Positive operators on three qubits: is (A + B)² ≥ A²?

X, Y, Z are Pauli matrices, and a string is a product of them. Show that A and B are nonnegative, and decide whether (A + B)² ≥ A², as it would be for numbers.
  (a) A = 4 − 3X₂X₃ + Z₁Z₃; B = 5 + X₃ + 4X₂Z₃ + 2Y₁Y₃
  (b) A = 3 + X₂X₃ + 2Z₁Z₃; B = 6 + 2X₃ − 4X₂Z₃ + 4Y₁Y₃
  (c) A = 6 − 4X₂X₃ + 4Z₁Z₃; B = 2 + X₃ + X₂Z₃ + Y₁Y₃
  (d) A = 5 − 4X₂X₃ − 2Z₁Z₃; B = 3 + 2X₃ − X₂Z₃ − Y₁Y₃

Bounds are rounded outwards (lower ones down, upper ones up).

(a) A sum Σ aP of mutually anticommuting strings squares to Σ a², so it is at least −√(Σ a²). Splitting the terms into such groups,
  −3X₂X₃ + Z₁Z₃ ≥ −√(9 + 1) = −√10
and A ≥ 4 − √10 ≥ 0.83. Likewise
  X₃ + 4X₂Z₃ + 2Y₁Y₃ ≥ −√(1 + 16 + 4) = −√21
and B ≥ 5 − √21 ≥ 0.41. If A and B commuted, that would settle it. But AB − BA = 24iY₃ − 12iY₁X₂Z₃ + 2iZ₁Y₃.

Anticommuting pairs drop out of the symmetric product: AB + BA = 40 − 6X₂ − 30X₂X₃ + 8Z₁X₂ − 4X₁X₃ + 10Z₁Z₃ + 8X₃ + 32X₂Z₃ + 16Y₁Y₃, and B² = 46 + 10X₃ + 40X₂Z₃ + 20Y₁Y₃. The question is whether M = (A + B)² − A² = AB + BA + B² = 86 + 2H is nonnegative, where H = −3X₂ − 15X₂X₃ + 4Z₁X₂ − 2X₁X₃ + 5Z₁Z₃ + 9X₃ + 36X₂Z₃ + 18Y₁Y₃.

Take the state (unnormalized, with Z = 1 on ↑):
  2|↑↑↑⟩ + 6|↑↑↓⟩ − |↑↓↑⟩ + 7|↑↓↓⟩ − 2|↓↑↑⟩ − |↓↓↑⟩ − |↓↓↓⟩ on sites 1, 2 and 3, with ⟨X₂⟩ = 7/8, ⟨X₃⟩ = 1/8, ⟨X₁X₃⟩ = −3/8, ⟨Y₁Y₃⟩ = −5/12, ⟨Z₁X₂⟩ = 19/24, ⟨Z₁Z₃⟩ = ⟨X₂Z₃⟩ = −7/8, ⟨X₂X₃⟩ = 5/24
This gives ⟨H⟩ = −3·(7/8) − 15·(5/24) + 4·(19/24) − 2·(−3/8) + 5·(−7/8) + 9·(1/8) + 36·(−7/8) + 18·(−5/12) = −529/12 ≤ −44.0833. Then ⟨M⟩ = 86 + 2·(−529/12) = −13/6 ≤ −2.1666, so the inequality is false. M's least eigenvalue (uncertified) is about −2.346.

(b) Grouping the terms,
  X₂X₃ + 2Z₁Z₃ ≥ −√(1 + 4) = −√5
and A ≥ 3 − √5 ≥ 0.76. Likewise
  2X₃ − 4X₂Z₃ + 4Y₁Y₃ ≥ −√(4 + 16 + 16) = −6
and B ≥ 0. But AB − BA = 8iY₃ + 8iY₁X₂Z₃ + 8iZ₁Y₃.

Now AB + BA = 36 + 4X₂ + 12X₂X₃ − 16Z₁X₂ − 16X₁X₃ + 24Z₁Z₃ + 12X₃ − 24X₂Z₃ + 24Y₁Y₃, and B² = 72 + 24X₃ − 48X₂Z₃ + 48Y₁Y₃. The question is whether M = AB + BA + B² = 108 + 4H is nonnegative, where H = X₂ + 3X₂X₃ − 4Z₁X₂ − 4X₁X₃ + 6Z₁Z₃ + 9X₃ − 18X₂Z₃ + 18Y₁Y₃.

Take the state:
  7|↑↑↑⟩ − |↑↑↓⟩ + 7|↑↓↑⟩ − 3|↑↓↓⟩ − |↓↑↑⟩ + 3|↓↑↓⟩ + 3|↓↓↓⟩ on sites 1, 2 and 3, with ⟨X₂⟩ = 122/127, ⟨X₃⟩ = ⟨X₂X₃⟩ = −62/127, ⟨X₁X₃⟩ = ⟨Z₁X₂⟩ = 86/127, ⟨Y₁Y₃⟩ = −82/127, ⟨Z₁Z₃⟩ = 105/127, ⟨X₂Z₃⟩ = 74/127
This gives ⟨H⟩ = 122/127 + 3·(−62/127) − 4·(86/127) − 4·(86/127) + 6·(105/127) + 9·(−62/127) − 18·(74/127) + 18·(−82/127) = −3488/127 ≤ −27.4645. Then ⟨M⟩ = 108 + 4·(−3488/127) = −236/127 ≤ −1.8582, so the inequality is false. M's least eigenvalue is about −2.063.

(c) Grouping the terms,
  −4X₂X₃ + 4Z₁Z₃ ≥ −√(16 + 16) = −4√2
and A ≥ 6 − 4√2 ≥ 0.34. Likewise
  X₃ + X₂Z₃ + Y₁Y₃ ≥ −√(1 + 1 + 1) = −√3
and B ≥ 2 − √3 ≥ 0.26. But AB − BA = 8iY₃ − 8iY₁X₂Z₃ + 8iZ₁Y₃.

Now AB + BA = 24 − 8X₂ − 16X₂X₃ + 8Z₁X₂ − 8X₁X₃ + 16Z₁Z₃ + 12X₃ + 12X₂Z₃ + 12Y₁Y₃, and B² = 7 + 4X₃ + 4X₂Z₃ + 4Y₁Y₃. The question is whether M = AB + BA + B² = 31 + 8H is nonnegative, where H = −X₂ − 2X₂X₃ + Z₁X₂ − X₁X₃ + 2Z₁Z₃ + 2X₃ + 2X₂Z₃ + 2Y₁Y₃.

Take these blocks side by side:
  5|↑↑⟩ − 4|↑↓⟩ − 2|↓↑⟩ + 2|↓↓⟩ on sites 1 and 3, with ⟨Z₁⟩ = 33/49, ⟨X₃⟩ = −48/49, ⟨Z₃⟩ = ⟨Z₁Z₃⟩ = 9/49, ⟨X₁X₃⟩ = 36/49, ⟨Y₁Y₃⟩ = −4/49
  |↑⟩ − |↓⟩ on site 2, with ⟨X₂⟩ = −1
A term's mean is the product of its parts' means in the blocks. This gives ⟨H⟩ = 1 − 2·(−1)·(−48/49) + (33/49)·(−1) − 36/49 + 2·(9/49) + 2·(−48/49) + 2·(−1)·(9/49) + 2·(−4/49) = −220/49 ≤ −4.4897. Then ⟨M⟩ = 31 + 8·(−220/49) = −241/49 ≤ −4.9183, so the inequality is false. M's least eigenvalue is about −4.993.

(d) Grouping the terms,
  −4X₂X₃ − 2Z₁Z₃ ≥ −√(16 + 4) = −2√5
and A ≥ 5 − 2√5 ≥ 0.52. Likewise
  2X₃ − X₂Z₃ − Y₁Y₃ ≥ −√(4 + 1 + 1) = −√6
and B ≥ 3 − √6 ≥ 0.55. But AB − BA = −8iY₃ + 8iY₁X₂Z₃ − 8iZ₁Y₃.

Now AB + BA = 30 − 16X₂ − 24X₂X₃ + 4Z₁X₂ − 4X₁X₃ − 12Z₁Z₃ + 20X₃ − 10X₂Z₃ − 10Y₁Y₃, and B² = 15 + 12X₃ − 6X₂Z₃ − 6Y₁Y₃. The question is whether M = AB + BA + B² = 45 + 4H is nonnegative, where H = −4X₂ − 6X₂X₃ + Z₁X₂ − X₁X₃ − 3Z₁Z₃ + 8X₃ − 4X₂Z₃ − 4Y₁Y₃.

Take the state:
  4|↑↑↑⟩ − 5|↑↑↓⟩ − 4|↑↓↑⟩ + 5|↑↓↓⟩ − 2|↓↑↑⟩ + 2|↓↑↓⟩ + 2|↓↓↑⟩ − 2|↓↓↓⟩ on sites 1, 2 and 3, with ⟨X₂⟩ = −1, ⟨X₃⟩ = −48/49, ⟨X₁X₃⟩ = 36/49, ⟨Y₁Y₃⟩ = 4/49, ⟨Z₁X₂⟩ = −33/49, ⟨Z₁Z₃⟩ = −9/49, ⟨X₂X₃⟩ = 48/49, ⟨X₂Z₃⟩ = 9/49
This gives ⟨H⟩ = −4·(−1) − 6·(48/49) − 33/49 − 36/49 − 3·(−9/49) + 8·(−48/49) − 4·(9/49) − 4·(4/49) = −570/49 ≤ −11.6326. Then ⟨M⟩ = 45 + 4·(−570/49) = −75/49 ≤ −1.5306, so the inequality is false. M's least eigenvalue is about −1.656.